A nuclear rotor with a frozen quasiparticle at spin 25/2: bounds from sums of squares

A rigid core with rotational constants a_k = 1, 6, 3 carries a fixed angular momentum j = (0, 0, 13/2). Its energy is Σ a_k (S_k − j_k)², less the constant 126.75. On the 26 states of S = 25/2, with [S_x, S_y] = iS_z,
H = S_x² + 6 S_y² + 3 S_z² − 39 S_z.
Bound the lowest eigenvalue E.

Bounds are rounded outwards (lower ones down, upper ones up). Gaps and percentages come from the printed numbers, unless stated otherwise.

A coherent state along the unit vector n has ⟨S_x²⟩ = 150 n_x² + 6.25, so ⟨H⟩ = 150 n_x² + 900 n_y² + 450 n_z² − 487.5 n_z + 62.5. At n = (0.58, 0, √0.6636), E ≤ 14.5. At the unrounded minimum the curvatures of ⟨H⟩/S are 16.31 and 120.0, so harmonic fluctuations would lower its 14.45 by (√120.0 − √16.31)²/4, to 2.49 (uncertified). With m the projection on the unrounded best n, the states m = 23/2 and 21/2 lie 68.2 and 133 above m = 25/2, and |⟨25/2|H|21/2⟩| ≈ 37.4. Mixing m ≥ 21/2 gives E ≤ 4.64, m ≥ 17/2 gives E ≤ 2.08, m ≥ 9/2 gives E ≤ −0.30 and m ≥ −7/2 gives E ≤ −4.01.

Berezin–Lieb. H is an integral over coherent-state projectors, which resolve the identity, of a function found by S_x → 13.5 n_x and S_x² → 13.5·14 n_x² − 6.75. So E is at least that function's minimum on the sphere. The function is 189 n_x² + 1134 n_y² + 567 n_z² − 526.5 n_z − 67.5. Adding −189 (n² − 1) and completing squares, E ≥ −67.5 + 189 − 263.25²/378 ≥ −61.9.

Real squares. Adding −1 times the Casimir S_x² + S_y² + S_z² = 168.75 gives H − 168.75 = 5 S_y² + 2 S_z² − 39 S_z. Completing each square, E ≥ 168.75 − 19.5²/2 ≥ −21.4. Equality would need the sharp values S_y = 0 and S_z = 9.75, against ΔS_x ΔS_y ≥ |⟨S_z⟩|/2 = 4.875.

Complex squares are positive too, and bring in the commutators:
A = 0.02 S_x + 0.3 iS_y, A†A = 0.0004 S_x² + 0.09 S_y² − 0.006 S_z,
B = 2.02 S_z − 19.35, B†B = 4.0804 S_z² − 78.174 S_z + 374.4225.
With −0.98 times the Casimir,
H − 165.375 = 0.02 S_x² + 5.02 S_y² + 2.02 S_z² − 39 S_z = A†A/0.02 + B†B/2.02 + r S_y² − 19.35²/2.02,
where r = 5.02 − 0.3²/0.02 ≈ 0.52 > 0. So E ≥ 165.375 − 19.35²/2.02 ≥ −19.99.

Diagonalization gives E ≤ −4.6782, which is about 19.1 below the best coherent state's 14.45. Gaps are shares of that 19.1. The ground state's unrounded moments give ⟨A†A/0.02⟩ ≈ 2.4, ⟨B†B/2.02⟩ ≈ 12 and ⟨r S_y²⟩ ≈ 0.56. The harmonic estimate is too high by 38%. The best sums of squares of polynomials of degree d in the spin give these bounds, beside the (uncertified) moments of their dual solutions. Each row has its own certificate, which isn't printed, so d = 1 can beat the rounded squares above.
d | operators | E ≥ | gap | ⟨S_x²⟩ | ⟨S_y²⟩ | ⟨S_z²⟩ | ⟨S_z⟩ | time
1 | 4 | −19.8211 | 79% | 76.71 | 0.30 | 91.74 | 9.58 | 30 ms
2 | 9 | −4.8940 | 1.1% | 43.16 | 1.09 | 124.50 | 10.98 | 70 ms
3 | 16 | −4.6796 | 0.0073% | 41.78 | 1.08 | 125.89 | 11.04 | 0.2 s
exact | – | −4.6783 | – | 41.77 | 1.08 | 125.90 | 11.04 | –

For other spins, with the linear terms multiplied by S/12.5, the energy, that scale and each method's gap are below. The row S = 25/2 uses the figures above, and the others unrounded ones.
S | E ≤ | scale | Berezin–Lieb | real squares | d = 1 | d = 2
3 | 5.2 | 4.22 | 400% | 97% | 77% | 0.072%
6 | 5.8 | 9.51 | 306% | 79% | 66% | 0.22%
25/2 | −4.6 | 19.1 | 300% | 88% | 79% | 1.1%
25 | −69.3 | 30.9 | 381% | 133% | 128% | 6.7%
50 | −397.3 | 49.6 | 491% | 191% | 187% | 13%